Four spinless fermions on a ring with a barrier

Four spinless fermions (ħ = m = 1) move in the continuum on a ring of circumference 10, with −5 ≤ x ≤ 5, in the potential v(x) = χ[−0.5, 0.5], where χ is 1 on its interval and 0 elsewhere. They have the softened dipolar repulsion w(r) = 0.5/(r² + 1)^(3/2) along the chord r = (10/π)|sin(πΔx/10)|. E is the lowest level without flux. What does a flux Φ of half a quantum do?

Bounds, including those on w and one-particle levels, are rounded outwards (lower ones down, upper ones up). Tabulated gaps come from the printed numbers.

The lowest one-particle levels are:
Φ | orbital | free wavenumber | energy to first order in v | certified at least
0 | 1 | 0 | 0 + 0.100 | 0.038
0 | 2, 3 | ±(1/5)π | 0.197 + 0.100 ± 0.094 | 0.202, 0.348
0 | 4, 5 | ±(2/5)π | 0.790 + 0.100 ± 0.076 | 0.810, 0.979
0 | 6, 7 | ±(3/5)π | 1.777 + 0.100 ± 0.050 | 1.820, 1.955
½ | 1, 2 | ±(1/10)π | 0.049 + 0.100 ± 0.098 | 0.050, 0.154
½ | 3, 4 | ±(3/10)π | 0.444 + 0.100 ± 0.086 | 0.456, 0.622
½ | 5, 6 | ±(1/2)π | 1.234 + 0.100 ± 0.064 | 1.265, 1.422
Dropping w gives E ≥ 0.038 + 0.202 + 0.348 + 0.810 = 1.398, and w ≥ w(10/π) ≥ 0.013 for each of six pairs raises that to 1.476.

A preliminary trial state gives E ≤ 1.68. Bazley's inequality w ≥ P[P(w + c)⁻¹P]⁻¹P − c holds for any projection P and shift c > 0. If P keeps the orbital products with energy under the cutoff 1.68 + 6c, all others stay at or above 1.68, and a finite matrix gives the bound. Projected singly, the pairs in the orbitals (1,2,3,4), even or odd under exchange, would trade means for harmonic means:
pair | number | ⟨w⟩ | 1/⟨1/(w + 0.05)⟩ − 0.05
(1,2) odd | 1 | 0.107 − 0.077 ≈ 0.030 | 0.023
(1,3) odd | 1 | 0.097 − 0.061 ≈ 0.036 | 0.026
(1,4) odd | 1 | 0.105 − 0.049 ≈ 0.056 | 0.039
(2,3) odd | 1 | 0.092 − 0.042 ≈ 0.050 | 0.035
(2,4) odd | 1 | 0.105 − 0.053 ≈ 0.052 | 0.033
(3,4) odd | 1 | 0.106 − 0.057 ≈ 0.049 | 0.032
First order is about 1.398 + 0.030 + 0.036 + 0.056 + 0.050 + 0.052 + 0.049 ≈ 1.671. The cutoff 1.98 keeps two states and gives 1.600. The best trial state's main configurations in the first eight orbitals have these uncertified weights.
orbitals | energy | in that matrix's lowest state | in the best trial state
(1,2,3,4) | 0.038 + 0.202 + 0.348 + 0.810 = 1.398 | 1.0000 | 0.9976
(1,2,4,5) | 0.038 + 0.202 + 0.810 + 0.979 = 2.029 | left out | 0.0010
(1,3,4,6) | 0.038 + 0.348 + 0.810 + 1.820 = 3.016 | left out | 0.0003
(1,2,5,6) | 0.038 + 0.202 + 0.979 + 1.820 = 3.039 | left out | 0.0002
all others | – | under 0.0005 | 0.0009

Rayleigh–Ritz gives upper bounds, and gaps are relative to w's effect, 0.272.
c | cutoff | states | lower | upper | gap | time
0.05 | 1.98 | 2 | 1.600 | 1.674 | 27% | 20 ms
0.15 | 2.58 | 7 | 1.633 | 1.673 | 15% | 30 ms
0.3 | 3.48 | 18 | 1.657 | 1.672 | 5.5% | 30 ms
0.7 | 5.88 | 69 | 1.6674 | 1.6702 | 1.0% | 40 ms
1.5 | 10.68 | 322 | 1.66944 | 1.66985 | 0.15% | 90 ms
3 | 19.68 | 1314 | 1.669751 | 1.669795 | 0.016% | 0.94 s
So 1.669751 ≤ E ≤ 1.669795. Even without w, the enclosures of the orbital energies would leave a gap of 1.7×10⁻⁵. The trial state has ⟨Σw⟩ ≈ 0.266 and largest natural occupations 1.000, 1.000, 1.000, 0.999.

The same method encloses the other state.
state | bound without w | main orbitals and weight | lower | upper | minus E
lowest level at Φ = ½ | 1.282 | (1,2,3,4), over 99% | 1.555102 | 1.555151 | [−0.114693, −0.114600]
The flux lowers the ground state by between 0.114600 and 0.114693.

Other repulsions give:
w | ground state at Φ = 0 | at Φ = ½ | shift
0.05/(r² + 1)^(3/2) | [1.42776, 1.42779] | [1.31129, 1.31132] | [−0.11650, −0.11644]
0.125/(r² + 1)^(3/2) | [1.46852, 1.46856] | [1.35234, 1.35238] | [−0.11622, −0.11614]
0.25/(r² + 1)^(3/2) | [1.53605, 1.53611] | [1.42037, 1.42044] | [−0.11574, −0.11561]
0.75/(r² + 1)^(3/2) | [1.80154, 1.80178] | [1.68792, 1.68817] | [−0.11386, −0.11337]